What does it cost to align the spins of the mercury atom?

The mercury atom has 80 electrons and a fixed nucleus, with H = Σᵢ(−½∇ᵢ² − 80/rᵢ) + W (continuum, nonrelativistic, atomic units), where W sums 1/rᵢⱼ over 3160 pairs. Bound the lowest energy E(S) at total spin S = 0, 6, 12, 18, 24, 30, 35, 39 and 40, and compare it with the ground state's, E₀.

Bounds, including those on the percentage cost of full polarization, are rounded outwards (lower ones down, upper ones up). Gaps and percentages come from the printed numbers.

The Hartree–Fock determinant [Xe] 4f¹⁴ 5d¹⁰ 6s² ¹S gives E₀ ≤ −18408. A multiplet of spin S or more has a component with 40 + S electrons up and 40 − S down, which fill levels separately. Without W, shell n holds n² of each at −3200/n²:

S | up, by shell | down, by shell | Σ 1/(2n²) | E(S) ≥
0 | 1 + 4 + 9 + 16 + 10 | 1 + 4 + 9 + 16 + 10 | 22/5 | −28160
6 | 1 + 4 + 9 + 16 + 16 | 1 + 4 + 9 + 16 + 4 | 22/5 | −28160
12 | 1 + 4 + 9 + 16 + 22 | 1 + 4 + 9 + 14 | 1751/400 | −28016
18 | 1 + 4 + 9 + 16 + 25 + 3 | 1 + 4 + 9 + 8 | 103/24 | −27467
24 | 1 + 4 + 9 + 16 + 25 + 9 | 1 + 4 + 9 + 2 | 67/16 | −26800
30 | 1 + 4 + 9 + 16 + 25 + 15 | 1 + 4 + 5 | 287/72 | −25512
35 | 1 + 4 + 9 + 16 + 25 + 20 | 1 + 4 | 34/9 | −24178
39 | 1 + 4 + 9 + 16 + 25 + 24 | 1 | 10/3 | −21334
40 | 1 + 4 + 9 + 16 + 25 + 25 | 0 | 205/72 | −18223

This already excludes S = 40 for the ground state. Smearing the 80 electrons to Gaussians of width s lowers their repulsion, and their difference from a screening charge (charges q shaped like exp(−r²/a²)) has a positive Coulomb energy. Dropping that square gives Onsager's inequality W ≥ Σᵢu(rᵢ) − D, with u(r) = maxₛ[Σq erf(r/√(a² + s²))/r − 1/(√(2π)s)] and D = ΣΣqq′/√(π(a² + a′²)). That leaves independent electrons, whose lowest levels we add up. In −½∇² − 80/r + u with no condition on the spin, (q, a) = (3.8, 0.027), (15.6, 0.1), (35.8, 0.33), (23.5, 0.99) gives D ≤ 7320.28 and, per electron, the lower bounds 1s² −2784.01, 2s² −470.61, 2p⁶ −454.32, 3s² −112.76, 3p⁶ −104.70, 3d¹⁰ −89.24, 4s² −24.97, 4p⁶ −21.39, 4d¹⁰ −14.69, 4f¹⁴ −5.65, 5s² −4.22, 5p⁶ −3.01, 5d¹⁰ −1.08, 6s² −0.71, so E₀ ≥ −11424.28 − 7320.28 ≥ −18745.

Refitting the screening for each S, and taking a determinant of that spin, brackets each excitation energy:

S | determinant | E(S) ≤ | E(S) ≥ | E(S) − E₀
0 | [Xe] 4f¹⁴ 5d¹⁰ 6s² | −18408 | −18745 | 0 to 337
6 | [Xe] 4f¹⁴ 5d⁵ 6s 6p³ 6d² 7s | −18404 | −18740 | 0 to 341
12 | [Kr] 4d¹⁰ 4f¹² 5s 5p³ 5d⁵ 5f⁷ 6s 6p³ 6d² | −18375 | −18705 | 0 to 370
18 | [Kr] 4d⁹ 4f⁷ 5s 5p³ 5d⁵ 5f⁷ 6s 6p³ 6d⁵ 7s 7p² | −18310 | −18628 | 0 to 435
24 | [Ar] 3d¹⁰ 4s² 4p⁴ 4d⁵ 4f⁷ 5s 5p³ 5d⁵ 5f⁷ 5g² 6s 6p³ 6d⁵ 6f³ 7s 7p³ | −18157 | −18462 | 0 to 588
30 | [Ar] 3d⁶ 4s 4p³ 4d⁵ 4f⁷ 5s 5p³ 5d⁵ 5f⁷ 5g⁹ 6s 6p³ 6d⁵ 6f 7s 7p³ 7d | −17657 | −17935 | 473 to 1088
35 | [Ne] 3s 3p³ 3d⁵ 4s 4p³ 4d⁵ 4f⁷ 5s 5p³ 5d⁵ 5f⁷ 5g⁹ 6s 6p³ 6d⁵ 6f⁷ 7s 7p³ | −17001 | −17247 | 1161 to 1744
39 | 1s² 2s 2p³ 3s 3p³ 3d⁵ 4s 4p³ 4d⁵ 4f⁷ 5s 5p³ 5d⁵ 5f⁷ 5g⁹ 6s 6p³ 6d⁵ 6f⁷ 7s 7p³ 7d⁴ | −14935 | −15125 | 3283 to 3810
40 | 1s 2s 2p³ 3s 3p³ 3d⁵ 4s 4p³ 4d⁵ 4f⁷ 5s 5p³ 5d⁵ 5f⁷ 5g⁹ 6s 6p³ 6d⁵ 6f⁷ 7s 7p³ 7d⁵ | −12053 | −12211 | 6197 to 6692

Here are the certificates for four of these rows. For S = 24, (q, a) = (4.3, 0.029), (17.6, 0.11), (26.8, 0.34), (27.9, 1.2) and D ≤ 6349.50 (the unrounded sum of self-energies near 254, 1123, 843, 259 and cross terms near 751, 381, 113, 1489, 460, 676). For S = 30, (q, a) = (4.5, 0.029), (15, 0.11), (25.1, 0.34), (32.3, 1.1) and D ≤ 5882.22 (the unrounded sum of self-energies near 279, 816, 739, 378 and cross terms near 670, 373, 149, 1189, 495, 795). For S = 39, (q, a) = (3.5, 0.028), (13.4, 0.13), (33.3, 0.45), (27.7, 1.4) and D ≤ 4775.67 (the unrounded sum of self-energies near 175, 551, 983, 219 and cross terms near 398, 292, 78.1, 1075, 298, 708). For S = 40, (q, a) = (3.9, 0.043), (15.3, 0.16), (34.2, 0.5), (25.4, 1.6) and D ≤ 4577.17 (the unrounded sum of self-energies near 141, 584, 933, 161 and cross terms near 406, 300, 69.8, 1125, 273, 585). Lower bounds on the filled levels:

subshell | S = 24 | S = 30 | S = 39 | S = 40
1s | 1↑ 1↓ −2802.73 | 1↑ 1↓ −2821.41 | 1↑ 1↓ −2895.95 | 1↑ −2931.04
2s | 1↑ 1↓ −488.79 | 1↑ 1↓ −506.48 | 1↑ −556.22 | 1↑ −568.56
2p | 3↑ 3↓ −472.46 | 3↑ 3↓ −490.73 | 3↑ −545.29 | 3↑ −560.22
3s | 1↑ 1↓ −130.26 | 1↑ 1↓ −140.85 | 1↑ −166.25 | 1↑ −170.45
3p | 3↑ 3↓ −122.24 | 3↑ 3↓ −133.37 | 3↑ −160.61 | 3↑ −165.50
3d | 5↑ 5↓ −106.94 | 5↑ 1↓ −119.62 | 5↑ −150.51 | 5↑ −155.80
4s | 1↑ 1↓ −38.76 | 1↑ −43.13 | 1↑ −54.23 | 1↑ −55.92
4p | 3↑ 1↓ −35.18 | 3↑ −39.65 | 3↑ −51.28 | 3↑ −53.14
4d | 5↑ −28.55 | 5↑ −33.34 | 5↑ −45.88 | 5↑ −47.69
4f | 7↑ −19.91 | 7↑ −25.06 | 7↑ −38.26 | 7↑ −39.79
5s | 1↑ −11.47 | 1↑ −12.47 | 1↑ −16.68 | 1↑ −17.33
5p | 3↑ −9.94 | 3↑ −10.91 | 3↑ −15.18 | 3↑ −15.87
5d | 5↑ −7.19 | 5↑ −8.11 | 5↑ −12.38 | 5↑ −13.04
5f | 7↑ −3.84 | 7↑ −4.57 | 7↑ −8.48 | 7↑ −9.04
5g | empty | 9↑ −0.83 | 9↑ −3.70 | 9↑ −4.13
6s | 1↑ −3.02 | 1↑ −2.98 | 1↑ −4.45 | 1↑ −4.70
6p | 3↑ −2.46 | 3↑ −2.41 | 3↑ −3.78 | 3↑ −4.03
6d | 5↑ −1.56 | 5↑ −1.49 | 5↑ −2.58 | 5↑ −2.79
6f | 5↑ −0.76 | 2↑ −0.67 | 7↑ −1.09 | 7↑ −1.19
7s | 1↑ −1.10 | 1↑ −1.03 | 1↑ −1.07 | 1↑ −0.97
7p | 3↑ −0.95 | 3↑ −0.88 | 3↑ −0.87 | 3↑ −0.75
7d | empty | empty | 4↑ −0.57 | 5↑ −0.41

So E(24) ≥ −12111.59 − 6349.50 ≥ −18462, E(30) ≥ −12051.88 − 5882.22 ≥ −17935, E(39) ≥ −10348.97 − 4775.67 ≥ −15125 and E(40) ≥ −7633.46 − 4577.17 ≥ −12211. As −17935 > −18408, every ground state of the mercury atom has S ≤ 29. S = 24 is not excluded: its determinant is 251 above the best one, but its gap is 305. Between neighbouring rows the bounds prove E(24) < E(30), E(30) < E(35), E(35) < E(39) and E(39) < E(40).

Each gap, split by evaluating the steps in the determinant, against its exchange energy X (uncertified):

S | gap | smearing loss | dropped square | the rest | X | gap/X
0 | 337 | 145 | 188 | 4 | 345 | 0.98
6 | 336 | 144 | 188 | 4 | 344 | 0.98
12 | 330 | 141 | 185 | 4 | 343 | 0.96
18 | 318 | 136 | 179 | 3 | 337 | 0.94
24 | 305 | 129 | 172 | 4 | 333 | 0.92
30 | 278 | 117 | 158 | 3 | 323 | 0.86
35 | 246 | 102 | 141 | 3 | 316 | 0.78
39 | 190 | 76 | 112 | 2 | 292 | 0.65
40 | 158 | 58 | 99 | 1 | 273 | 0.58

From S = 0 to 40 the antiparallel pairs, which no Fermi hole keeps apart, go from 1600 to 0, and the smearing loss from 42% to 21% of X. Full polarization costs between 33.6% and 35.8% of the total binding energy.